Which excitation classes a density-matrix bound needs: vinylene carbonate (C₃H₂O₃), (10e, 9o)

The model geometry is planar C2v, with these bond lengths in Å: C1–O1 1.19; C1–O2, C1–O3 1.36; C2–O2, C3–O3 1.36; C2–C3 1.33; C2–H1, C3–H2 1.07. Angles: O3–C1–O2 108°, H1–C2–O2 118°. H is the Coulomb Hamiltonian of 10 electrons in the 9 natural orbitals of a ¹A₁ CASSCF/cc-pVDZ solution, with 17 inner orbitals (10 a₁, 1 b₁, 6 b₂) kept full. This finite model is defined by its integrals in double precision, and its lower bounds say nothing about the continuum.

Orbitals (C2v labels; main atomic weights):
1 (a₂): mixed π; O2/O3 2p 92%
2 (a₁): σ(C–H); H 1s 41%, C2/C3 2p 41%
3 (b₂): σ(C–H); H 1s 43%, C2/C3 2p 36%
4 (b₁): π(C1–O1); O1 2p 68%, C1 2p 25%
5 (b₁): π(C2–C3); C2/C3 2p 92%
6 (a₂): π*(C2–C3); C2/C3 2p 93%
7 (b₁): π*(C1–O1); C1 2p 56%, O1 2p 26%
8 (a₁): σ*(C–H); H 1s 54%, C2/C3 2s 21%
9 (b₂): σ*(C–H); H 1s 56%, C2/C3 2p 23%

The determinant Φ with occupations |222220000⟩ lies at −339.3596 hartree. E is H's lowest singlet eigenvalue, in millihartree (mEh) from there, and −E will be called the correlation energy. If operators are sorted by whether each index is filled or empty in Φ, which classes tighten the lower bound?

Energy bounds are rounded outwards (lower ones down, upper ones up). The gaps and percentages that follow come from the printed numbers.

⟨H⟩ is linear in the one- and two-electron density matrices (the moments), so its minimum under conditions that every state obeys is a lower bound, here certified in interval arithmetic. The minimizing moments are called the optimum. With annihilators a, occupations n = a†a and their total N, ⟨B†B⟩ ≥ 0 for any linear combination B of monomials aa (D), a†a† (Q) or a†a (G). For aaa (T1) or a†aa (T2), the three-electron terms cancel in ⟨B†B + BB†⟩ ≥ 0. The moments are spin-invariant, and obey the sum rules ⟨X(N − 10)⟩ = ⟨XS_z⟩ = 0 for X = 1 or a†a.

Full CI (1,368 ¹A₁ functions) gives a state Ψ with the leading weights |222220000⟩ 0.920, |222202000⟩ 0.034, |222020200⟩ 0.020, |211220011⟩ 0.0071, |221211010⟩ 0.0022, |212211001⟩ 0.0021 and occupations 1.998, 1.982, 1.981, 1.954, 1.920, 0.081, 0.048, 0.018, 0.017. Ψ proves E ≤ −93.2847 and is numerically exact, so a lower bound's gap to that is its own slack. DQG gives E ≥ −99.20 in 0.2 s, a gap of 5.9153 mEh, or 6.3% of the correlation energy.

Write o for an annihilator on the filled orbitals 1, 2, 3, 4 and 5, and v for one on the empty 6, 7, 8 and 9. The column Φ has ⟨B†B⟩, or ⟨B†B + BB†⟩, in Φ for a monomial B on distinct spin orbitals. Moments are uncertified. Barring one class of monomials from the B of DQG gives:
class | monomials | Φ | E ≥ without it | factor on the gap
oo (D) | C(10,2) = 45 | 1 | −101.45 | ×1.38
ov (D) | 10×8 = 80 | 0 | −99.57 | ×1.06
vv (D) | C(8,2) = 28 | 0 | −101.45 | ×1.38
o†o† (Q) | C(10,2) = 45 | 0 | −104.00 | ×1.81
o†v† (Q) | 10×8 = 80 | 0 | −100.80 | ×1.27
v†v† (Q) | C(8,2) = 28 | 1 | −103.16 | ×1.67
o†o (G) | 10×10 = 100 | 0 | −162.6 | ×11.7
o†v (G) | 10×8 = 80 | 0 | −204.5 | ×18.8
v†o (G) | 8×10 = 80 | 1 | −188.9 | ×16.2
v†v (G) | 8×8 = 64 | 0 | −171.2 | ×13.2

Without vv, the optimum violates D, for example on orbitals 5 [π(C2–C3)], 6 [π*(C2–C3)] and 9 [σ*(C–H)]. Take B₁ = a₅↓a₅↑, B₂ = a₆↓a₆↑ and B₃ = a₉↓a₉↑.
rounded mean of | Ψ | optimum
B₁†B₁ = n₅↑n₅↓ | 0.956 | 0.955
B₂†B₂ = n₆↑n₆↓ | 0.038 | 0.039
B₃†B₃ = n₉↑n₉↓ | 0.004 | 0.005
B₁†B₂ = a†₅↑a†₅↓a₆↓a₆↑ | −0.184 | −0.192
B₁†B₃ = a†₅↑a†₅↓a₉↓a₉↑ | −0.005 | −0.027
B₂†B₃ = a†₆↑a†₆↓a₉↓a₉↑ | 0.002 | −0.011
For B = B₁ + 3B₂ + 3B₃, the last column gives ⟨B†B⟩ = 0.955 + 9×0.039 + 9×0.005 − 6×0.192 − 6×0.027 − 18×0.011 = −0.161, against 0.236 in Ψ.

Without o†o†, the optimum violates Q, for example on orbitals 3 [σ(C–H)], 5 [π(C2–C3)] and 6 [π*(C2–C3)]. Take B₁ = a†₆↑a†₆↓, B₂ = a†₅↑a†₅↓ and B₃ = a†₃↑a†₃↓.
rounded mean of | Ψ | optimum
B₁†B₁ = (1−n₆↑)(1−n₆↓) = 1 − n₆↑ − n₆↓ + n₆↑n₆↓ | 0.957 | 0.952
B₂†B₂ = (1−n₅↑)(1−n₅↓) = 1 − n₅↑ − n₅↓ + n₅↑n₅↓ | 0.036 | 0.039
B₃†B₃ = (1−n₃↑)(1−n₃↓) = 1 − n₃↑ − n₃↓ + n₃↑n₃↓ | 0.004 | 0.006
B₁†B₂ = a₆↓a₆↑a†₅↑a†₅↓ = a†₅↑a†₅↓a₆↓a₆↑ | −0.184 | −0.193
B₁†B₃ = a₆↓a₆↑a†₃↑a†₃↓ = a†₃↑a†₃↓a₆↓a₆↑ | −0.018 | −0.057
B₂†B₃ = a₅↓a₅↑a†₃↑a†₃↓ = a†₃↑a†₃↓a₅↓a₅↑ | 0.004 | −0.003
For B = B₁ + 3B₂ + 3B₃, the last column gives ⟨B†B⟩ = 0.952 + 9×0.039 + 9×0.006 − 6×0.193 − 6×0.057 − 18×0.003 = −0.197, against 0.177 in Ψ.

Without o†v, the optimum violates G, for example on orbitals 1 [mixed π], 6 [π*(C2–C3)] and 7 [π*(C1–O1)]. Take B₁ = a†₁↑a₇↓ and B₂ = a†₆↑a₇↓.
rounded mean of | Ψ | optimum
B₁†B₁ = (1−n₁↑)n₇↓ = n₇↓ − n₁↑n₇↓ | 0.000 | 0.006
B₂†B₂ = (1−n₆↑)n₇↓ = n₇↓ − n₆↑n₇↓ | 0.023 | 0.001
B₁†B₂ = −n₇↓a†₆↑a₁↑ | 0.000 | −0.029
In the last column the cross term's size exceeds the Cauchy–Schwarz limit √(0.006×0.001) = 0.002. For B = B₁ + B₂, ⟨B†B⟩ = 0.006 + 0.001 − 2×0.029 = −0.051, against 0.023 in Ψ.

Now add one three-index class to DQG. An eigenvalue is the least value of a condition's mean square over B with coefficients of norm 1, here at the DQG optimum (– if above −10⁻⁵).
class | monomials | Φ | eigenvalue | E ≥ | gap closed
ooo (T1) | C(10,3) = 120 | 1 | – | −99.20 | 0%
oov (T1) | C(10,2)×8 = 360 | 0 | −0.0022 | −97.11 | 35%
ovv (T1) | 10×C(8,2) = 280 | 0 | −0.0032 | −98.15 | 18%
vvv (T1) | C(8,3) = 56 | 1 | – | −99.20 | 0%
o†oo (T2) | 10×C(10,2) = 450 | 0 | −0.0011 | −99.06 | 2.4%
o†ov (T2) | 10×10×8 = 800 | 0 | −0.0037 | −96.59 | 44%
o†vv (T2) | 10×C(8,2) = 280 | 1 | – | −99.20 | 0%
v†oo (T2) | 8×C(10,2) = 360 | 1 | – | −99.20 | 0%
v†ov (T2) | 8×10×8 = 640 | 0 | −0.0030 | −97.70 | 25%
v†vv (T2) | 8×C(8,2) = 224 | 0 | −0.00095 | −99.14 | 1.0%

Within o†ov, the DQG optimum violates T2, for example on orbitals 2, 3 [σ(C–H)], 5 [π(C2–C3)] and 8, 9 [σ*(C–H)]. Take B₁ = a†₅↓a₈↓a₂↑ and B₂ = a†₅↓a₉↓a₃↑ (braces are anticommutators).
rounded mean of | Ψ | DQG
{B₁†, B₁} = n₂↑(1−n₅↓)n₈↓ + (1−n₂↑)n₅↓(1−n₈↓) = n₅↓ − n₂↑n₅↓ + n₂↑n₈↓ − n₅↓n₈↓ | 0.0045 | 0.0025
{B₂†, B₂} = n₃↑(1−n₅↓)n₉↓ + (1−n₃↑)n₅↓(1−n₉↓) | 0.0048 | 0.0018
{B₁†, B₂} = [(1−n₅↓) + n₅↓]a†₂↑a†₈↓a₉↓a₃↑ = a†₂↑a†₈↓a₉↓a₃↑ | −0.0042 | −0.0034
In the last column the cross term's size exceeds the Cauchy–Schwarz limit √(0.0025×0.0018) = 0.0021. For B = B₁ + B₂, ⟨B†B + BB†⟩ = 0.0025 + 0.0018 − 2×0.0034 = −0.0025, against 0.0009 in Ψ. Alone, this 2×2 block gives E ≥ −99.07, closing 2.2% of the gap.

Two classes in the same B also bring their cross terms. The best six of the 21 pairs within T1 or T2:
pair | their separate shares | E ≥ | gap closed
o†oo with v†ov | 2.4% and 25% | −95.39 | 64%
o†ov with v†ov | 44% and 25% | −95.41 | 64%
oov with ovv | 35% and 18% | −95.50 | 63%
o†ov with v†vv | 44% and 1.0% | −95.54 | 62%
o†ov with v†oo | 44% and 0% | −95.72 | 59%
ooo with ovv | 0% and 18% | −96.21 | 51%

Across o†oo and v†ov, the DQG optimum violates T2, for example on orbitals 2, 3 [σ(C–H)], 5 [π(C2–C3)], 6 [π*(C2–C3)] and 9 [σ*(C–H)]. Take B₁ = a†₅↓a₃↑a₂↓, B₂ = a†₅↑a₃↑a₂↑, B₃ = a†₆↓a₉↓a₃↑ and B₄ = a†₆↑a₉↑a₃↑.
rounded mean of | Ψ | DQG
{B₁†, B₁} = n₂↓n₃↑(1−n₅↓) + (1−n₂↓)(1−n₃↑)n₅↓ = n₅↓ + n₂↓n₃↑ − n₂↓n₅↓ − n₃↑n₅↓ | 0.0420 | 0.0424
{B₂†, B₂} = n₂↑n₃↑(1−n₅↑) + (1−n₂↑)(1−n₃↑)n₅↑ | 0.0393 | 0.0409
{B₃†, B₃} = n₃↑(1−n₆↓)n₉↓ + (1−n₃↑)n₆↓(1−n₉↓) | 0.0059 | 0.0049
{B₄†, B₄} = n₃↑(1−n₆↑)n₉↑ + (1−n₃↑)n₆↑(1−n₉↑) | 0.0052 | 0.0042
{B₁†, B₂} = −[n₃↑ + (1−n₃↑)]a†₂↓a†₅↑a₅↓a₂↑ = −a†₂↓a†₅↑a₅↓a₂↑ | 0.0010 | 0.0006
{B₁†, B₃} = −[n₃↑ + (1−n₃↑)]a†₂↓a†₆↓a₉↓a₅↓ = −a†₂↓a†₆↓a₉↓a₅↓ | −0.0070 | −0.0095
{B₁†, B₄} = −[n₃↑ + (1−n₃↑)]a†₂↓a†₆↑a₉↑a₅↓ = −a†₂↓a†₆↑a₉↑a₅↓ | −0.0053 | −0.0078
{B₂†, B₃} = −[n₃↑ + (1−n₃↑)]a†₂↑a†₆↓a₉↓a₅↑ = −a†₂↑a†₆↓a₉↓a₅↑ | −0.0053 | −0.0078
{B₂†, B₄} = −[n₃↑ + (1−n₃↑)]a†₂↑a†₆↑a₉↑a₅↑ = −a†₂↑a†₆↑a₉↑a₅↑ | −0.0070 | −0.0095
{B₃†, B₄} = −[n₃↑ + (1−n₃↑)]a†₆↑a†₉↓a₉↑a₆↓ = −a†₆↑a†₉↓a₉↑a₆↓ | 0.0010 | 0.0007
For B = B₁ + B₂ + 2B₃ + 2B₄, the last column gives ⟨B†B + BB†⟩ = 0.0424 + 0.0409 + 4×0.0049 + 4×0.0042 + 2×0.0006 − 4×0.0095 − 4×0.0078 − 4×0.0078 − 4×0.0095 + 8×0.0007 = −0.0119, against 0.0373 in Ψ. Alone, this 4×4 block gains next to nothing.

Across o†ov and v†ov, the DQG optimum violates T2, for example on orbitals 2 [σ(C–H)], 4 [π(C1–O1)] and 8, 9 [σ*(C–H)]. Take B₁ = a†₂↓a₉↑a₄↑, B₂ = a†₉↓a₈↑a₄↑ and B₃ = a†₈↓a₉↑a₄↑.
rounded mean of | Ψ | DQG
{B₁†, B₁} = (1−n₂↓)n₄↑n₉↑ + n₂↓(1−n₄↑)(1−n₉↑) = n₂↓ − n₂↓n₄↑ − n₂↓n₉↑ + n₄↑n₉↑ | 0.02692 | 0.02244
{B₂†, B₂} = n₄↑n₈↑(1−n₉↓) + (1−n₄↑)(1−n₈↑)n₉↓ | 0.00521 | 0.00438
{B₃†, B₃} = n₄↑(1−n₈↓)n₉↑ + (1−n₄↑)n₈↓(1−n₉↑) | 0.00490 | 0.00302
{B₁†, B₂} = [n₄↑ + (1−n₄↑)]a†₉↑a†₉↓a₈↑a₂↓ = a†₉↑a†₉↓a₈↑a₂↓ | 0.00002 | 0.00014
{B₁†, B₃} = −[n₄↑n₉↑ − (1−n₄↑)(1−n₉↑)]a†₈↓a₂↓ = (1 − n₄↑ − n₉↑)a†₈↓a₂↓ | −0.00012 | −0.00364
{B₂†, B₃} = −[n₄↑ + (1−n₄↑)]a†₈↑a†₈↓a₉↓a₉↑ = −a†₈↑a†₈↓a₉↓a₉↑ | −0.00377 | −0.00355
For B = B₁ + 4B₂ + 5B₃, the last column gives ⟨B†B + BB†⟩ = 0.02244 + 16×0.00438 + 25×0.00302 + 8×0.00014 − 10×0.00364 − 40×0.00355 = −0.00926, against 0.08094 in Ψ. Alone, this 3×3 block gains next to nothing.

From the best pair, classes are added according to the eigenvalue that they expose at the last optimum.
added | eigenvalue | spin-adapted operators | E ≥ | gap over −E | DQG gap closed | seconds
o†oo, v†ov | −0.0044 | 415 | −95.39 | 2.3% | 64% | 0.6
o†vv | −0.0025 | 525 | −94.558 | 1.4% | 78% | 0.9
v†vv | −0.0017 | 613 | −94.324 | 1.1% | 82% | 1.0
o†ov | −0.0015 | 913 | −93.518 | 0.25% | 96% | 2.5
v†oo | −0.00008 | 1053 | −93.3647 | 0.086% | 99% | 3.9
ooo, oov, ovv, vvv | not calculated | 1377 | −93.3615 | 0.082% | 99% | 5.0

With 30% of the operators, o†oo and v†ov bring 65% of what all of T1 and T2 bring.